Density-matrix conditions for a 10-site piece of the triangular lattice in the Hubbard model

The sites, with one orbital each, lie on a triangular grid:

 1   2
   3   4   5   6
         7   8   9
              10

The 16 nearest-neighbour bonds are 1–2–3–4–5–6, 7–8–9–10, 1–3, 2–4, 4–7, 5–7, 5–8, 6–8, 6–9 and 8–10. The Hamiltonian is H = −t Σ hᵢⱼ + U Σ nᵢ↑nᵢ↓, where hᵢⱼ = Σσ (c†ᵢσ cⱼσ + h.c.) hops along a bond. Here t = −1 and U = 4, so energies are in units of |t|.

We bound E₀, the lowest energy of this finite lattice model with 10 electrons and any spin, by minimizing ⟨H⟩ under conditions that every two-electron density matrix obeys. The dual solutions are verified in interval arithmetic.

Bounds are rounded outwards (lower ones down, upper ones up, after a tiny safety margin that can shift even round values). Gaps, gains and their percentages come from the printed numbers.

The one-electron levels are −2.098, −1.801, −1.317, −1 (twice), −0.352, 0.192, 1.328, 2.568 and 3.479, so 10 free electrons close a shell below a gap of 0.648. The best determinant found, which breaks spin symmetry with |n↑ − n↓| up to 0.81, gives E₀ ≤ −5.532 and a Lanczos vector of spin 0 over 63,504 determinants gives E₀ ≤ −6.692, a correlation energy of 1.160.

Averaged over spin rotations and the symmetry (2↔3), the one- and two-electron density matrices have 1883 distinct entries, which fix ⟨H⟩ and are tied by ⟨Σnᵢ⟩ = 10 and ⟨c†c(Σnᵢ − 10)⟩ = 0. Condition D asks for ⟨A†A⟩ ≥ 0 for every combination A of products cc, which gives blocks of 55 singlet and 45 triplet pairs. Alone, it lets all 45 electron pairs take the ground state of two electrons with the one-body terms divided by 9. That energy is at least −0.4094 for a singlet and −0.4332 for a triplet, so E₀ ≥ 45×(−0.4332) = −19.4940. This puts 5.00 electrons in one orbital.

Q does the same for c†c†, and G for c†c less a constant, with 100 charge and 100 spin operators. T1 and T2 ask for ⟨A†A + AA†⟩ ≥ 0 with A made of ccc or of c†cc, in which three-electron terms cancel. Here their terms lie on at most two sites or on one of the 25 connected triples. Symmetry splits the blocks further.

conditions | largest block | seconds | E₀ ≥ | gap/correlation energy
DQ | 46 | 2.5 | −9.561 | 247%
DG | 82 | 3.7 | −7.739 | 90%
DQG | 82 | 5.2 | −7.567 | 75%
DQG + T1 | 115 | 5.5 | −7.302 | 53%
DQG + T2 terms within a bond | 90 | 4.2 | −7.549 | 74%
DQG + T2 terms on any two sites | 228 | 9.6 | −7.343 | 56%
DQG + T1 + T2 | 354 | 26 | −7.048 | 31%

The optima found violate the missing conditions by these lowest eigenvalues, for A with a unit vector of coefficients over distinct products of spin orbitals.

optimum | Q (singlet, triplet) | G (charge, spin) | T1 (spin ½, 3/2) | T2 (spin ½, 3/2)
D | −4.0, −1.5 | −20, −5.0 | −3.7, −1.4 | −16, −3.7
DQ | imposed | −0.45, −0.53 | −0.13, −0.074 | −0.56, −0.56
DG | −0.15, −0.021 | imposed | −0.14, −0.022 | −0.13, −0.050
DQG | imposed | imposed | −0.062, −0.034 | −0.080, −0.052
DQG + T1 | imposed | imposed | imposed | −0.030, −0.037

A most violated T2 operator at the DQG optimum has 1%, 69% and 30% of its weight on one, two and three sites. Of the 0.519 that T1 and T2 gain together, T1 alone brings 51% and T2 within bonds 3%. Taking one block out of DQG lowers its unrounded bound by 0.341 for G's spin block, 0.161 for Q's singlets, 0.139 for D's singlets, 0.062 for G's charge block, 0.013 for D's triplets and 0.001 for Q's triplets. Some of the uncertified optimal moments compare with the symmetry-averaged trial state's as follows.

moment | DQ | DQG | all five | trial state
⟨n₁⟩ | 0.980 | 0.986 | 1.001 | 1.040
⟨n₂⟩ | 1.026 | 1.008 | 0.985 | 0.940
⟨n₄⟩ | 0.981 | 0.992 | 1.002 | 1.019
⟨n₅⟩ | 1.016 | 1.026 | 1.029 | 1.033
⟨n₆⟩ | 0.953 | 0.945 | 0.953 | 0.947
⟨n₁↑n₁↓⟩ | 0.040 | 0.063 | 0.078 | 0.099
⟨n₂↑n₂↓⟩ | 0.066 | 0.090 | 0.087 | 0.051
⟨n₄↑n₄↓⟩ | 0.054 | 0.100 | 0.126 | 0.132
⟨n₅↑n₅↓⟩ | 0.076 | 0.125 | 0.145 | 0.159
⟨n₆↑n₆↓⟩ | 0.042 | 0.079 | 0.097 | 0.106
⟨h₁₂⟩ | −0.814 | −0.756 | −0.767 | −0.828
⟨h₂₃⟩ | −0.750 | −0.604 | −0.451 | −0.121
⟨h₂₄⟩ | −0.675 | −0.686 | −0.732 | −0.764
⟨h₄₅⟩ | −0.602 | −0.654 | −0.669 | −0.520
⟨h₄₇⟩ | −0.791 | −0.758 | −0.769 | −0.684
⟨S₁·S₂⟩ | −0.421 | −0.235 | −0.272 | −0.396
⟨S₂·S₃⟩ | −0.377 | −0.092 | 0.003 | 0.172
⟨S₂·S₄⟩ | −0.259 | −0.163 | −0.216 | −0.310
⟨S₄·S₅⟩ | −0.179 | −0.108 | −0.110 | −0.048
natural occupation 4 | 1.796 | 1.652 | 1.643 | 1.746
natural occupation 5 | 1.401 | 1.310 | 1.211 | 1.016
natural occupation 6 | 0.698 | 0.859 | 0.932 | 1.000
natural occupation 7 | 0.204 | 0.338 | 0.372 | 0.275

As U varies, the first three rungs give these lower bounds.

U | best determinant | trial spin | E₀ ≤ | DQ | DG | DQG | last gap/correlation energy
−4 | −26.413 | 0 | −27.604 | −180.001 | −28.098 | −28.068 | 39%
1 | −11.794 | 0 | −11.934 | −12.398 | −12.006 | −11.990 | 40%
2 | −9.198 | 0 | −9.778 | −11.104 | −10.176 | −10.056 | 48%
4 | −5.532 | 0 | −6.692 | −9.561 | −7.739 | −7.567 | 75%
8 | −2.954 | 0 | −3.856 | −7.780 | −5.130 | −4.956 | 122%
16 | −1.495 | 0 | −2.059 | −5.885 | −2.977 | −2.848 | 140%